Exactly solvable pieces for the spin-5/2 Heisenberg model on the kagome lattice with centred hexagons, J = (1, 3/4)

Spins 5/2 sit on the infinite kagome lattice with centred hexagons. Its 2D cell has four sites (A1 to A3, B), and A2(0,1) is A2 shifted by (0,1) cells. Each cell's twelve bonds form two symmetry classes:
class 1, J₁ = 1: A1–A2, A1–A2(0,1), A1–A3, A1–A3(−1,1), A2–A3, A2–A3(−1,0) (making a connected net)
class 2, J₂ = 3/4: A1–B, A1–B(−1,0), A2–B(−1,0), A2–B(0,−1), A3–B, A3–B(0,−1) (spokes, making a connected net)
H = Σ J Sᵢ·Sⱼ counts each bond once, with ħ = 1. Bound the ground-state energy per site, e.

Decimal bounds are rounded outwards (lower ones down, upper ones up). Gaps and percentages come from the printed numbers.

Let cₖ be the mean of ⟨S·S⟩ over class k. The classes have 3/2 and 3/2 bonds per site, so e = (3/2)c₁ + (9/8)c₂. An operator inequality on a small piece, averaged over its symmetry copies, constrains c₁ and c₂ in any state. Minimizing e under such constraints gives a lower bound. A piece's sites are numbered as listed, and a sum of spins shares its letter with its quantum number.

Single bonds allow −35/4 ≤ c₁, c₂ ≤ 25/4, so e ≥ −735/32, with the optimum c = (−35/4, −35/4).

Stars.
(a) On the six-arm star {B, A1, A3, A1(1,0), A2(1,0), A2(0,1), A3(0,1)}, K = S₂+…+S₇ and T = S₁+K give S₁·K = (1/2)T(T+1) − (1/2)K(K+1) − 35/8, with minimum −40 at (K, T) = (15, 25/2) (next −75/2 at (14, 23/2), then −35 at (13, 21/2)). Its six bonds of class 2 give 6c₂ ≥ −40, which the last optimum's −105/2 violates.
(b) The six-arm star {A1, A2, A3, B, A2(0,1), B(−1,0), A3(−1,1)} has the levels of (a). Its bonds 1–2, 1–3, 1–5, 1–7 (class 1) and 1–4, 1–6 (class 2) give 4c₁ + 2c₂ ≥ −40, which the last optimum's −105/2 violates.
By (a) and (b), e = (1/16)(6c₂) + (3/8)(4c₁ + 2c₂) ≥ −5/2 − 15 = −35/2, now at c = (−20/3, −20/3).

Simplices.
(c) On the triangle {A1, A3, B}, T = S₁+S₂+S₃ gives S₁·S₂ + S₁·S₃ + S₂·S₃ = (1/2)T(T+1) − 105/8, with minimum −51/4 at T = 1/2 (next −45/4 at 3/2, then −35/4 at 5/2). Its bonds 1–2 (class 1) and 1–3, 2–3 (class 2) give c₁ + 2c₂ ≥ −51/4, which the last optimum's −20 violates.
(d) The triangle {A1, A2, A3} has the levels of (c). Its three bonds of class 1 give 3c₁ ≥ −51/4, which the last optimum's −20 violates.
By (c) and (d), e = (9/16)(c₁ + 2c₂) + (5/16)(3c₁) ≥ −459/64 − 255/64 = −357/32, now at c = (−17/4, −17/4).

Complete multipartite pieces gain nothing, as c = (−17/4, −17/4) still satisfies the one inequality kept for these pieces: 2c₁ + 2c₂ ≥ −30, from equal weights on the square {A1, A2, A3, B(−1,0)} (opposite corners first).

Pieces with weighted inner bonds.
(e) On the bow tie {A1, A2, A3, A2(0,1), A3(−1,1)}, K = S₂+S₃, L = S₄+S₅, M = K+L and T = S₁+M give 6S₁·M + 5S₄·S₅ + 5S₂·S₃ = 3T(T+1) − 3M(M+1) + (5/2)L(L+1) + (5/2)K(K+1) − 455/4, with minimum −265/2 at (K, L, M, T) = (2, 2, 4, 3/2), (2, 3, 5, 5/2) and (3, 3, 6, 7/2) (next −255/2), up to swapping like groups of sites. Its six bonds of class 1, counted with their weights, give 34c₁ ≥ −265/2, which the last optimum's −289/2 violates.
(f) On the three-triangle windmill {A1, A2, B(−1,0), A3, B, A2(0,1), A3(−1,1)}, K = S₂+S₃, L = S₄+S₅, M = S₆+S₇, N = K+L+M and T = S₁+N give 6S₁·N + 5S₆·S₇ + 5S₄·S₅ + 5S₂·S₃ = 3T(T+1) − 3N(N+1) + (5/2)M(M+1) + (5/2)L(L+1) + (5/2)K(K+1) − 315/2, with minimum −765/4 at (K, L, M, N, T) = (2, 2, 2, 6, 7/2), (2, 2, 3, 7, 9/2), (2, 3, 3, 8, 11/2) and (3, 3, 3, 9, 13/2) (next −745/4), up to swapping like groups of sites. Its bonds 1–2, 1–4, 1–6, 1–7, 6–7 (class 1) and 1–3, 1–5, 2–3, 4–5 (class 2), counted with their weights, give 29c₁ + 22c₂ ≥ −765/4, which the last optimum's −867/4 violates.
By (e) and (f), e = (3/5984)(34c₁) + (9/176)(29c₁ + 22c₂) ≥ −795/11968 − 6885/704 = −7365/748, now at c = (−265/68, −665/187).

Trial states give upper bounds.
Point the spins in a plane, with A1 at 0°, A2 at 120°, A3 at 240°, B at 120°, and turn them by 240° and 120° per cell along the two axes. Then c₁ = (25/4)cos 120° and c₂ = (25/4)cos 120°, so e ≤ −525/64 < −8.2031.
Put A3 and B down and A1 and A2 up in every cell. Then 4 of 6 and 4 of 6 bonds are antiparallel, so c = (−25/12, −25/12) and e ≤ −175/32 = −5.46875.
On each antiparallel bond, with i up and j down, now apply exp(−2iθ SˣᵢSʸⱼ), and write s = sin θ, u = cos θ. These gates commute, and a partner of spin S shortens a site's mean spin by u^(2S). Summing 2S over a site's partners gives m = 20. With g = uᵐ⁻¹, a gated bond's ⟨S·S⟩ is multiplied by gᵢgⱼ + s(gᵢ + gⱼ), and any other's by u^(2S) for each partner that its ends don't share:
  c₁ = (25/12)u²⁰ − (25/6)u³⁸ − (25/3)su¹⁹
  c₂ = (25/12)u²⁰ − (25/6)u³⁸ − (25/3)su¹⁹
At s = 0.07, c ≈ (−2.36866, −2.36866) and e ≤ −6.2177.

Each row keeps the pieces above it, except in the last column. Gaps run from the exact fractions above to the −525/64 of the coplanar state, relative to its magnitude.
pieces added | inequalities kept for these pieces (the strongest for each left side) | e ≥ | gap | e ≥ from these and single bonds
single bonds | 4 | −22.9688 | 180% | −22.9688
stars | 6 | −17.5000 | 113% | −17.5000
simplices | 2 | −11.1563 | 36% | −11.1563
complete multipartite pieces | 1 | −11.1563 | 36% | −20.1563
pieces with weighted inner bonds | 214 | −9.8463 | 20% | −9.8463
The last column also rests on:
  for complete multipartite pieces, e = (3/8)c₁ + (9/16)(2c₁ + 2c₂) ≥ −105/32 − 135/8 = −645/32
Of the inequalities kept in all rows together, 216 aren't printed above, as no bound in the table needs them.

So −9.8463 ≤ e ≤ −8.2031. The coplanar state, with c = (−25/8, −25/8), leaves slack 105/4 in (e) and 255/8 in (f). Multiplied by 3/5984 and 9/176, that is 1% and 99% of the gap of 19665/11968. With e ≤ −525/64, single bonds and the lettered inequalities force −3.898 ≤ c₁ ≤ −1.100; −5.825 ≤ c₂ ≤ −2.095.

Varying J₂ alone also uses:
  15c₁ + 36c₂ ≥ −765/4, from weights 6 (1–2, 1–3, 1–4, 1–5, 1–6, 1–7) and 5 (2–3, 4–5, 6–7) on the three-triangle windmill {B, A1, A2(0,1), A3, A2(1,0), A1(1,0), A3(0,1)}
The bound is then a broken line:
J₂ | optimal c | e ≥
0 to 22/29 | (−265/68, −665/187) | −795/136 − (1995/374)J₂
22/29 to 2 | (−15/4, −15/4) | −45/8 − (45/8)J₂